Three-photon Rabi model with a Stark term and a Kerr term: which of two sectors lies lower

A doublet (σz = ±1, σ₊ = σ₋† = |↑⟩⟨↓|) couples to an untruncated oscillator a. In units of a's quantum,
H = a†a + 0.1σz − 0.25σz a†a + 0.2a†²a² + 0.1(a³ + a†³)(σ₊ + σ₋).
E₁ is the lowest energy among the states that H connects to |0,↓⟩ (no quanta), and E₂ the same for |0,↑⟩. Enclose E₂ − E₁.

Bounds are rounded outwards (lower ones down, upper ones up), and pivots are rounded down. Gaps come from the printed numbers.

First sector. a³σ₊ annihilates |0,↓⟩, and a†³σ₊ and a†³σ₋ alternately generate |0,↓⟩, |3,↑⟩, |6,↓⟩, |9,↑⟩, |12,↓⟩, …. In this chain d(n) = ⟨n|H|n⟩ and β(n) = ⟨n−1|H|n⟩², counting sites from 0.
|6j,↓⟩: d(2j) = 6j − 0.1 + 0.25(6j) + 0.2(6j)(6j−1) = 7.2j² + 6.3j − 0.1, β(2j) = 0.01(6j)(6j−1)(6j−2).
|6j+3,↑⟩: d(2j+1) = (6j+3) + 0.1 − 0.25(6j+3) + 0.2(6j+3)(6j+2) = 7.2j² + 10.5j + 3.55, β(2j+1) = 0.01(6j+3)(6j+2)(6j+1).
Thus d = −0.1, 3.55, 13.4, 21.25, 41.3, 53.35, 83.6, 99.85, … and β = 0, 0.06, 1.2, 5.04, 13.2, 27.3, 48.96, 79.8, ….

Second sector. a³σ₋ annihilates |0,↑⟩, and a†³σ₋ and a†³σ₊ alternately generate |0,↑⟩, |3,↓⟩, |6,↑⟩, |9,↓⟩, |12,↑⟩, ….
|6j,↑⟩: d(2j) = 6j + 0.1 − 0.25(6j) + 0.2(6j)(6j−1) = 7.2j² + 3.3j + 0.1, β(2j) = 0.01(6j)(6j−1)(6j−2).
|6j+3,↓⟩: d(2j+1) = (6j+3) − 0.1 + 0.25(6j+3) + 0.2(6j+3)(6j+2) = 7.2j² + 13.5j + 4.85, β(2j+1) = 0.01(6j+3)(6j+2)(6j+1).
Thus d = 0.1, 4.85, 10.6, 25.55, 35.5, 60.65, 74.8, 110.15, … and β = 0, 0.06, 1.2, 5.04, 13.2, 27.3, 48.96, 79.8, ….

In the first sector, ψ = (20, −1) has Σψ² = 401 and Σdψ² = −40 + 3.55 = −36.45, and the links subtract 2(20√0.06) ≥ 9.79, so ⟨H⟩ ≤ (−36.45 − 9.79)/401 ≤ −0.115. For any weight q > 0, a link can lower the energy by at most qψ(n)² + (β/q)ψ(n−1)², by a completed square. So H ≥ diag R, with R(n) = d(n) − q(n) − β(n+1)/q(n+1) and q(0) = 0. In the second sector, q(2j) = 0.2(6j)(6j−1) and q(2j+1) = 0.2(6j+3)(6j+2) give
R(2j) = 7.2j² + 3.3j + 0.1 − 0.2(6j)(6j−1) − 0.05(6j+1) = 4.2j + 0.05,
R(2j+1) = 7.2j² + 13.5j + 4.85 − 0.2(6j+3)(6j+2) − 0.05(6j+4) = 7.2j + 3.45.
Beyond site 3, R(n) ≥ R(4) = 8.45 ≥ x = 0.086, so there the pivots of H − x, eliminated inwards by p(n) = d(n) − x − β(n+1)/p(n+1), are at least q(n). From q(4) = 26.4, rounding down:
p(3): 25.464 − 13.2/26.4 → 24.964
p(2): 10.514 − 5.04/24.964 → 10.312
p(1): 4.764 − 1.2/10.312 → 4.647
p(0): 0.014 − 0.06/4.647 → 0.001
All are positive, so E₂ ≥ 0.086 > −0.115 ≥ E₁.

Conversely, for E₂, ψ = (20, −1) has Σψ² = 401 and Σdψ² = 40 + 4.85 = 44.85, and the links subtract 2(20√0.06) ≥ 9.79, so ⟨H⟩ ≤ (44.85 − 9.79)/401 ≤ 0.088. For E₁, q(2j) = 0.2(6j)(6j−1) and q(2j+1) = 0.2(6j+3)(6j+2) give
R(2j) = 7.2j² + 6.3j − 0.1 − 0.2(6j)(6j−1) − 0.05(6j+1) = 7.2j − 0.15,
R(2j+1) = 7.2j² + 10.5j + 3.55 − 0.2(6j+3)(6j+2) − 0.05(6j+4) = 4.2j + 2.15.
Beyond site 3, R(n) ≥ R(5) = 10.55 ≥ x = −0.118, and from q(4) = 26.4:
p(3): 21.368 − 13.2/26.4 → 20.868
p(2): 13.518 − 5.04/20.868 → 13.276
p(1): 3.668 − 1.2/13.276 → 3.577
p(0): 0.018 − 0.06/3.577 → 0.001
Hence 0.201 ≤ E₂ − E₁ ≤ 0.088 + 0.118 = 0.206.

With more digits, and the two gaps' sum relative to the splitting of about 0.204:
last site kept | E₁ | E₂ | both gaps/splitting | decided | time
1 | [−0.11731, −0.11636] | [0.08685, 0.08741] | 0.0074 | yes | 10 ms
2 | [−0.116781, −0.116769] | [0.087082, 0.087094] | 1.2e-4 | yes | 10 ms
3 | [−0.11677673, −0.11677654] | [0.08708714, 0.08708727] | 1.6e-6 | yes | 20 ms
So 0.20386368 ≤ E₂ − E₁ ≤ 0.20386400 from the last row, against 0.2 without the coupling. The last row's upper states have ⟨a†a⟩ ≈ 0.0142 and ⟨σz⟩ ≈ −0.991, against ⟨a†a⟩ ≈ 0.00850 and ⟨σz⟩ ≈ 0.994 (uncertified).

With the couplings scaled by λ:
λ | E₂ − E₁
0.25 | [0.200, 0.201]
0.5 | [0.200, 0.201]
0.75 | [0.202, 0.203]
1 | [0.203, 0.204]
1.25 | [0.206, 0.207]
1.5 | [0.208, 0.209]
2 | [0.216, 0.217]